Bottom of the lowest band, from local energies, in an oblique lattice with plane group p2

A particle in the infinite continuum has H = −∇² + V, where

V = −1.5 C₁ − 1.5 C₂
C₁ = cos x
C₂ = cos y

The coordinates are the phases bᵢ·r of the cell's reciprocal basis, so ∇² = ∂x² + 0.5∂x∂y + 1.25∂y², with energies in units of ħ²b₁²/2m. Reciprocal vectors G = (h, j) have integer entries, and |G|² = h² + 0.5hj + 1.25j². Bound the least energy E₀, which is measured from V's mean.

Bounds are rounded outwards (lower ones down, upper ones up). Percentages come from the printed numbers.

Term by term, V ≥ v = −(1.5×1 + 1.5×1) = −3. To improve on E₀ ≥ −3, write H = (∇ + ∇S)†·(∇ + ∇S) + ε, with S real and periodic. Here ε = V + ∇²S − |∇S|² is the local energy of exp(−S). The first term is nonnegative and annihilates exp(−S), so min ε ≤ E₀ ≤ max ε (Barta).

Build S from C₁ and C₂. Each symmetrized wave C below has −∇²C = tC, so its coefficient in ∇Cᵢ·∇Cⱼ is that in CᵢCⱼ times (tᵢ + tⱼ − t)/2.

wave | t | size at most
C₁ | 1 | 1
C₂ | 1.25 | 1
C₃ = cos(x − y) | 1.75 | 1
C₄ = cos(x + y) | 2.75 | 1
C₅ = cos 2x | 4 | 1
C₆ = cos 2y | 5 | 1

C₁² = 1/2 + (1/2) C₅, so |∇C₁|² = 1/2 − (1/2) C₅
C₁C₂ = (1/2) C₃ + (1/2) C₄, so ∇C₁·∇C₂ = (1/8) C₃ − (1/8) C₄
C₂² = 1/2 + (1/2) C₆, so |∇C₂|² = 5/8 − (5/8) C₆

For S = s₁C₁ + s₂C₂, ε has mean −0.5 s₁² − 0.625 s₂², and its terms include C₁ times −1.5 − s₁ and C₂ times −1.5 − 1.25 s₂.

The coefficients −1.5 and −1.2 would make ∇²S cancel V. Tuned for a term-by-term estimate, S = −0.4 C₁ − 0.42 C₂ gives
ε = −0.19025 − 1.1 C₁ − 0.975 C₂ − 0.042 C₃ + 0.042 C₄ + 0.08 C₅ + 0.11025 C₆.
The waves add up to at most 2.350 in size, so E₀ ≥ −2.55.

Tuned for the true minimum, S = −0.67 C₁ − 0.59 C₂ gives
ε = −0.4420125 − 0.83 C₁ − 0.7625 C₂ − 0.098825 C₃ + 0.098825 C₄ + 0.22445 C₅ + 0.2175625 C₆.
At (0, 0), ε ≈ −1.59, and subdivision proves −1.67 ≤ ε ≤ 1.6 everywhere.

Since min ε is concave in S, it can be maximized numerically, and then proved by subdivision. The listed waves join S in order of their terms' sizes in the last ε above. The shortfall is measured from the upper end of −1.34770 ≤ E₀ ≤ −1.34769, which Ritz's method and a Schur complement give in 481 fully symmetric functions (the ground state is positive, so it has that symmetry).

waves in S | rounded coefficients of C₁, C₂ | E₀ ≥ | relative shortfall | time
C₁ and C₂ | −0.68, −0.59 | −1.669 | 24% | 50 ms
+ C₅, C₆ | −0.87, −0.77 | −1.530 | 14% | 68 ms
+ C₃, C₄ | −0.90, −0.78 | −1.430 | 6.1% | 64 ms
+ 6 more from the previous row's ε | −1.0, −0.86 | −1.382 | 2.5% | 0.1 s
+ 12 more from the previous row's ε | −1.1, −0.92 | −1.3556 | 0.59% | 0.3 s
+ 24 more from the previous row's ε | −1.1, −0.96 | −1.3494 | 0.13% | 1.6 s

Add one wave to C₁ and C₂ and optimize again. C₃ with a rounded coefficient of −0.062 gives E₀ ≥ −1.566 (removing 32% of the shortfall), C₄ with 0.049 gives −1.567 (32%), C₅ with 0.053 gives −1.586 (26%) and C₆ with 0.044 gives −1.575 (29%).

Second-order perturbation theory gives −1.5²×(1/2)/1 − 1.5²×(1/2)/1.25 ≈ −2.025, which is provably too low, by about 50% of |E₀|.